Delsarte–Yudin bounds for 33 axes on ℝP² with the Gaussian core exp(−20r²)

N = 33 undirected axes in ℝ³ act as classical particles. Two at an angle θ have the distance r = sin θ. The energy E sums exp(−20r²) over all 528 pairs, and E₀ is its minimum.

Bounds are rounded outwards (lower ones down, upper ones up). Gaps come from the printed bounds, and shares of the gap are rounded so that they add up.

With t = cos²θ, a pair has f(t) = exp(20t − 20). The zonal polynomials of ℝP² are P₁ = (3t − 1)/2, P₂ = (35t² − 30t + 3)/8, P₃ = (231t³ − 315t² + 105t − 5)/16, P₄ = (6435t⁴ − 12012t³ + 6930t² − 1260t + 35)/128, P₅ = (46189t⁵ − 109395t⁴ + 90090t³ − 30030t² + 3465t − 63)/256, P₆ = (676039t⁶ − 1939938t⁵ + 2078505t⁴ − 1021020t³ + 225225t² − 18018t + 231)/1024, … By the addition theorem, each structure factor S_k = 1 + (2/33) Σ_pairs P_k(t) is a sum of squares. For h = Σ c_k P_k,
E = 544.5 c₀ − 16.5 h(1) + Σ_pairs (f − h) + 16.5 Σ_(k≥1) c_k S_k,
so E₀ ≥ 544.5 c₀ − 16.5 h(1) if h ≤ f and c₁, c₂, … ≥ 0.

Where should h touch f? The uniform moments are ⟨t^j⟩ = 1/3, 1/5, 1/7, 1/9, 1/11, 1/13, 1/15, … If S₁ to S_m vanished, a particle's 32 partners would have Σ t^j = 33⟨t^j⟩ − 1 = 10, 28/5, 26/7, 8/3, 2, 20/13, 6/5, … up to j = m. Rule m, the Gauss or Radau quadrature for these sums, puts w partners at each root t of a polynomial. As f's derivatives are nonnegative, its Hermite interpolant there is an h ≤ f. Each has c_k ≥ 0, and proves E₀ ≥ 16.5 Σ w f. The last column is the rule's own 1 + Σ w P_(m+1)(t), which no real configuration can make negative. All entries are calculated from the unrounded t and w.
m | polynomial | t (w) | f(t) | lower bound | S_(m+1)
1 | 16t − 5 | 5/16 (32) | 1.068×10⁻⁶ | 0.0005 | −11
2 | t(25t − 14) | 0 (14.14), 14/25 (17.86) | 2.061×10⁻⁹, 0.0001507 | 0.04 | −8.3
3 | 315t² − 250t + 23 | 0.106 (20.64), 0.687 (11.36) | 1.725×10⁻⁸, 0.001928 | 0.36 | −6.4
4 | t(483t² − 490t + 95) | 0 (8.89), 0.261 (15.05), 0.753 (8.06) | 2.061×10⁻⁹, 3.816×10⁻⁷, 0.007218 | 0.959 | −4.6
5 | 693t³ − 840t² + 245t − 10 | 0.049 (14.28), 0.378 (11.31), 0.785 (6.4) | 5.446×10⁻⁹, 3.971×10⁻⁶, 0.01367 | 1.444 | −2.2
6 | t(858t³ − 1155t² + 420t − 35) | 0 (5.75), 0.119 (11.08), 0.433 (9.32), 0.795 (5.86) | 2.061×10⁻⁹, 2.210×10⁻⁸, 1.180×10⁻⁵, 0.01654 | 1.599 | 1.9
At m = 7, 10725t⁴ − 12012t³ + 2310t² + 420t − 35 has a root outside (0, 1). Rule 6 has S₈ = 7.0, S₉ = −3.7, S₁₀ = 0.90, S₁₁ = 0.40, S₁₂ = 0.80.

For an explicit h of degree 5, round the nodes to 0.05, 0.05, 0.4, 0.4, 0.8, 0.8 (doubled where h is tangent). Calculated unrounded and shown to 6 decimals (or to one digit where that would give 0), f's divided differences are
order 0: 6×10⁻⁹, 6×10⁻⁹, 0.000006, 0.000006, 0.018316, 0.018316
order 1: 1×10⁻⁷, 0.000018, 0.000123, 0.045774, 0.366313
order 2: 0.00005, 0.000301, 0.114127, 0.801348
order 3: 0.000718, 0.151768, 1.718051
order 4: 0.201401, 2.088377
order 5: 2.515969
h = 6×10⁻⁹ + (1×10⁻⁷)(t − 0.05) + 0.00005(t − 0.05)² + 0.000718(t − 0.05)²(t − 0.4) + 0.201401(t − 0.05)²(t − 0.4)² + 2.515969(t − 0.05)²(t − 0.4)²(t − 0.8)
= −0.000725 + 0.033637t − 0.484855t² + 2.241077t³ − 4.075746t⁴ + 2.515969t⁵
= 0.009534 + 0.045487 P₁ + 0.064132 P₂ + 0.058801 P₃ + 0.037458 P₄ + 0.013945 P₅.
Here f − h = (t − 0.05)²(t − 0.4)²(t − 0.8)² f⁽⁶⁾(ξ)/720 ≥ 0, h(1) = 0.22936 and E₀ ≥ 1.40.

Rule 6 violates S₉ ≥ 0. Linear programs go further, with h ≤ f proved in interval arithmetic.
degree | k > 6 held at S_k ≈ 0 | nearest shells t (w) with w ≥ 0.01, uncertified | lower bound | next S_k ≤ −0.002 (k ≤ 22) | seconds
9 | 9 | 0.149 (9.11), 0.443 (8.81), 0.796 (5.79) | 1.613 | S₁₀ = −3.2 | 0.05
10 | 9, 10 | 0.239 (5.33), 0.462 (7.59), 0.797 (5.71) | 1.630 | S₁₁ = −2.4 | 0.05
11 | 9, 10, 11 | 0.332 (5.43), 0.492 (5.38), 0.798 (5.62) | 1.643 | S₁₂ = −1.2 | 0.06
12 | 9, 10, 11, 12 | 0.368 (6.07), 0.513 (4.04), 0.799 (5.59) | 1.648 | S₁₅ = −1.4 | 0.08
22 | 9, 10, 11, 12, 15, 18, 19, 22 | 0.374 (6.06), 0.516 (3.84), 0.799 (5.58) | 1.648 | – | 0.09

The best of 1000 numerical descents has, numerically, the point group D3d, 8 kinds of site and the Delaunay coordinations 5 (×6), 6 (×27), with t from 6×10⁻⁵ to 0.842. Its verified energy gives 1.648 ≤ E₀ ≤ 1.749. Relative to the upper bound, the gap is 100% at degree 1, 98% at 2, 79% at 3, 45% at 4, 17% at 5, 8.6% at 6, 7.8% at 9, 6.8% at 10, 6.1% at 11, 5.8% at 12 and 5.8% at 22.

Of the remaining gap of 0.101, Σ (f − h) supplies 58.3% (all shares are uncertified, and from unrounded values). Here the trial's pairs are assigned to the relaxed optimum's nearest shell in t:
r | partners, relaxed | partners, trial | share of gap
0.449 | 5.58 | 5.82 | 56.5%
0.696 | 3.84 | 3.64 | 1.5%
0.791 | 6.06 | 6.55 | 0.3%
0.902 | 2.26 | 2 | under 0.1%
0.933 | 4.64 | 4.18 | under 0.1%
0.975 | 5.19 | 4.91 | under 0.1%
0.996 | 2.34 | 2.91 | under 0.1%
1.000 | 2.08 | 2 | under 0.1%
The S_k supply 41.7%, with 12.8% from those that the next table leaves out. Forbidding P_k at degree 22 adds the last column to the relative gap. A 0 means zero within the solvers' tolerance.
k | c_k | relaxed S_k | trial S_k | share of gap | loss
1 | 0.0517 | 0 | 0.0014 | 1.2% | 94%
2 | 0.0714 | 0 | 0.0060 | 7.1% | 94%
4 | 0.0460 | 0 | 0.0061 | 4.7% | 63%
5 | 0.0225 | 0 | 0.016 | 6.0% | 34%
6 | 0.00636 | 0 | 0.019 | 2.0% | 11%
7 | 0 | 2.9 | 3.4 | 0% | 0
8 | 0 | 3.6 | 2.6 | 0% | 0
9 | 0.00151 | 0 | 0.31 | 7.9% | 1.9%

No slack term can exceed the gap, so a ground state has every r ≥ 0.27 (by interval bounds on the last f − h; the trial's least is 0.398) and S₁ ≤ 0.101/(16.5c₁) ≤ 0.12.